3 fermions (2 up, 1 down) with Coulomb and linear forces in 2D

In the 2D continuum (ħ = 1), 3 fermions (2 up, 1 down) have H = Σ pᵢ²/2 + Σ (−1/rᵢⱼ + rᵢⱼ/10), with 3 pairs. Bound the lowest energy E at zero total momentum.

Final and intermediate bounds are rounded outwards (lower ones down, upper ones up), with their coefficients rounded in the safe direction. Gaps come from the printed numbers.

1. Hall and Post's identity. At zero total momentum Σ pᵢ² = Σ (pᵢ − pⱼ)²/3, so H is 2/3 of a sum over pairs of h = −∇² − 3/(2r) + 0.15r. Total spin at least 1/2 makes at least 3·3·1/8 + 3/8 = 3/2 of the 3 pairs triplets on average, and those are odd in r. Odd levels lie higher, so that least number is the worst case.

2. A Coulomb envelope. Positive powers of r are convex in 1/r, so they lie above their tangents, and −∇² − g/r ≥ −g²/(2ℓ + 1)² at angular momentum ℓ.
Touching at r = 0.3, h ≥ −∇² + 0.09 − 1.5135/r ≥ 0.09 − 1.5135²/1 ≥ −2.2007 for even pairs.
Touching at r = 2, h ≥ −∇² + 0.6 − 2.1/r ≥ 0.6 − 2.1²/9 = 0.11 for odd pairs.
So E ≥ (−2.2007) + 0.11 ≥ −2.091.

3. Local energies. If φu > 0 and Q = r(h − ε)(φu)/φ ≥ 0, then h ≥ ε at that angular momentum, by Barta's inequality. The polynomial u is the series solution of Q = 0, cut off and rounded down.
Even pairs are lowest at ℓ = 0.
ε = −2.172, φ = exp(−1.7r): Q = −ru″ − (1 − 3.4r)u′ + (0.2 − 0.718r + 0.15r²)u.
Then u = 1 + 0.2r gives Q ≥ 0.002r + 0.0064r² + 0.03r³ ≥ 0.
ε = −2.157, φ = exp(−1.9r): Q = −ru″ − (1 − 3.8r)u′ + (0.4 − 1.453r + 0.15r²)u.
Then u = 1 + 0.4r + 0.056r² gives Q ≥ 0.003r + 0.0168r² − 0.0214r³ + 0.0084r⁴ ≥ 0, as 0.0214² ≤ 4·0.0168·0.0084.
Odd pairs are lowest at ℓ = 1.
ε = 0.16, φ = r·exp(−0.92r): Q = −ru″ − (3 − 1.84r)u′ + (1.26 − 1.0064r + 0.15r²)u.
Then u = 1 + 0.42r gives Q ≥ 0.2956r − 0.2727r² + 0.063r³ ≥ 0, as 0.2727² ≤ 4·0.2956·0.063.
ε = 0.180, φ = r·exp(−1.1r): Q = −ru″ − (3 − 2.2r)u′ + (1.8 − 1.39r + 0.15r²)u.
Then u = 1 + 0.6r + 0.126r² gives Q ≥ 0.002r + 0.0972r² − 0.08514r³ + 0.0189r⁴ ≥ 0, as 0.08514² ≤ 4·0.0972·0.0189.
ε = 0.189, φ = r·exp(−1.3r): Q = −ru″ − (3 − 2.6r)u′ + (2.4 − 1.879r + 0.15r²)u.
Then u = 1 + 0.8r + 0.265r² + 0.0440r³ gives Q ≥ 0.001r + 0.0008r² + 0.07086r³ − 0.04293r⁴ + 0.0066r⁵ ≥ 0, as 0.04293² ≤ 4·0.07086·0.0066.
The first polynomials give E ≥ (−2.172) + 0.16 = −2.012, and the last E ≥ (−2.157) + 0.189 = −1.968.

4. A trial state. Fill the unit oscillator's orbitals, labelled by right and left circular quanta: (0,0) (1,0) for spin up; (0,0) for spin down. The pair distribution follows from the form factors ⟨a|e^(ik·r)|b⟩, quoted without e^(−x/2), where x = k²/2. Each mode contributes the Laguerre polynomial Lₙ(y) on the diagonal, and the squared modulus (m!/n!)y^(n−m)[Lₘ^(n−m)(y)]² between m < n quanta, with y = x/2. The squared form factors between different orbitals are x/2 for (0,0)(1,0).
The diagonal form factors sum to 3 − x/2, whose square is 9 − 3x + x²/4.
Exchange removes the sum of all squared moduli, 2 + x²/4 (spin up) and 1 (spin down).
Halving the rest, Σ⟨e^(ik·rᵢⱼ)⟩ = (3 − 3x/2)e^(−x). By Fourier transformation, xʲe^(−x) adds to ⟨rˢ⟩ the Gaussian's value times (−s/2)(1 − s/2)…(j − 1 − s/2).
In Σ⟨1/rᵢⱼ⟩ the powers of x count as 1, 1/2 times √(π/2), which gives (3 − 3/4)·√(π/2) ≥ 2.8199.
In Σ⟨rᵢⱼ⟩ the powers of x count as 1, −1/2 times √(π/2), which gives (3 + 3/4)·√(π/2) ≤ 4.7000.
No particle can lose a quantum, so the centre of mass is in its ground state, and the relative motion has the oscillator energy 1 + 2 = 3, half of it kinetic.

5. The upper bound. Stretching that state by t gives ⟨H⟩ ≤ 3/(2t²) − 2.8199/t + 0.47t. At t = 0.93, E ≤ −0.860.

Result: −1.968 ≤ E ≤ −0.860. Relative to the trial state's kinetic energy, (3/2)/0.93² ≈ 1.73, the gaps are 71.2% (Coulomb envelope), 66.6% (first polynomial) and 64.0% (last polynomial). The pair's numerical solution, which guided each ε, would give −1.951 (uncertified).

Second case. 3 fermions (2 up, 1 down) have H = Σ pᵢ²/2 + Σ (−1/rᵢⱼ + rᵢⱼ/4), with 3 pairs.

1. Hall and Post's identity. At zero total momentum Σ pᵢ² = Σ (pᵢ − pⱼ)²/3, so H is 2/3 of a sum over pairs of h = −∇² − 3/(2r) + 3r/8. Total spin at least 1/2 makes at least 3·3·1/8 + 3/8 = 3/2 of the 3 pairs triplets on average, and those are odd in r.

2. A Coulomb envelope.
Touching at r = 0.3, h ≥ −∇² + 0.225 − 1.53375/r ≥ 0.225 − 1.53375²/1 ≥ −2.1274 for even pairs.
Touching at r = 1.7, h ≥ −∇² + 1.275 − 2.58375/r ≥ 1.275 − 2.58375²/9 ≥ 0.5332 for odd pairs.
So E ≥ (−2.1274) + 0.5332 ≥ −1.595.

3. Local energies.
Even pairs are lowest at ℓ = 0.
ε = −2.04, φ = exp(−1.9r): Q = −ru″ − (1 − 3.8r)u′ + (0.4 − 1.57r + 0.375r²)u.
Then u = 1 + 0.4r gives Q ≥ 0.11r − 0.253r² + 0.15r³ ≥ 0, as 0.253² ≤ 4·0.11·0.15.
ε = −2.015, φ = exp(−2.1r): Q = −ru″ − (1 − 4.2r)u′ + (0.6 − 2.395r + 0.375r²)u.
Then u = 1 + 0.6r + 0.121r² gives Q ≥ 0.001r + 0.027r² − 0.06480r³ + 0.04537r⁴ ≥ 0, as 0.06480² ≤ 4·0.027·0.04537.
Odd pairs are lowest at ℓ = 1.
ε = 0.61, φ = r·exp(−1.1r): Q = −ru″ − (3 − 2.2r)u′ + (1.8 − 1.82r + 0.375r²)u.
Then u = 1 + 0.6r gives Q ≥ 0.58r − 0.717r² + 0.225r³ ≥ 0, as 0.717² ≤ 4·0.58·0.225.
ε = 0.65, φ = r·exp(−1.4r): Q = −ru″ − (3 − 2.8r)u′ + (2.7 − 2.61r + 0.375r²)u.
Then u = 1 + 0.9r + 0.29r² gives Q ≥ 0.02r + 0.433r² − 0.420r³ + 0.108r⁴ ≥ 0, as 0.420² ≤ 4·0.433·0.108.
ε = 0.687, φ = r·exp(−1.6r): Q = −ru″ − (3 − 3.2r)u′ + (3.3 − 3.247r + 0.375r²)u.
Then u = 1 + 1.1r + 0.4878r² + 0.1023r³ gives Q ≥ 0.0006r + 0.00046r² + 0.14828r³ − 0.14925r⁴ + 0.038362r⁵ ≥ 0, as 0.14925² ≤ 4·0.14828·0.038362.
The first polynomials give E ≥ (−2.04) + 0.61 = −1.43, and the last E ≥ (−2.015) + 0.687 = −1.328.

4. A trial state. As in the last case.

5. The upper bound. Stretching that state by t gives ⟨H⟩ ≤ 3/(2t²) − 2.8199/t + 1.175t. At t = 0.83, E ≤ −0.244.

Result: −1.328 ≤ E ≤ −0.244. Relative to the trial state's kinetic energy, (3/2)/0.83² ≈ 2.18, the gaps are 62.0% (Coulomb envelope), 54.4% (first polynomial) and 49.7% (last polynomial). The pair's numerical solution would give −1.298 (uncertified).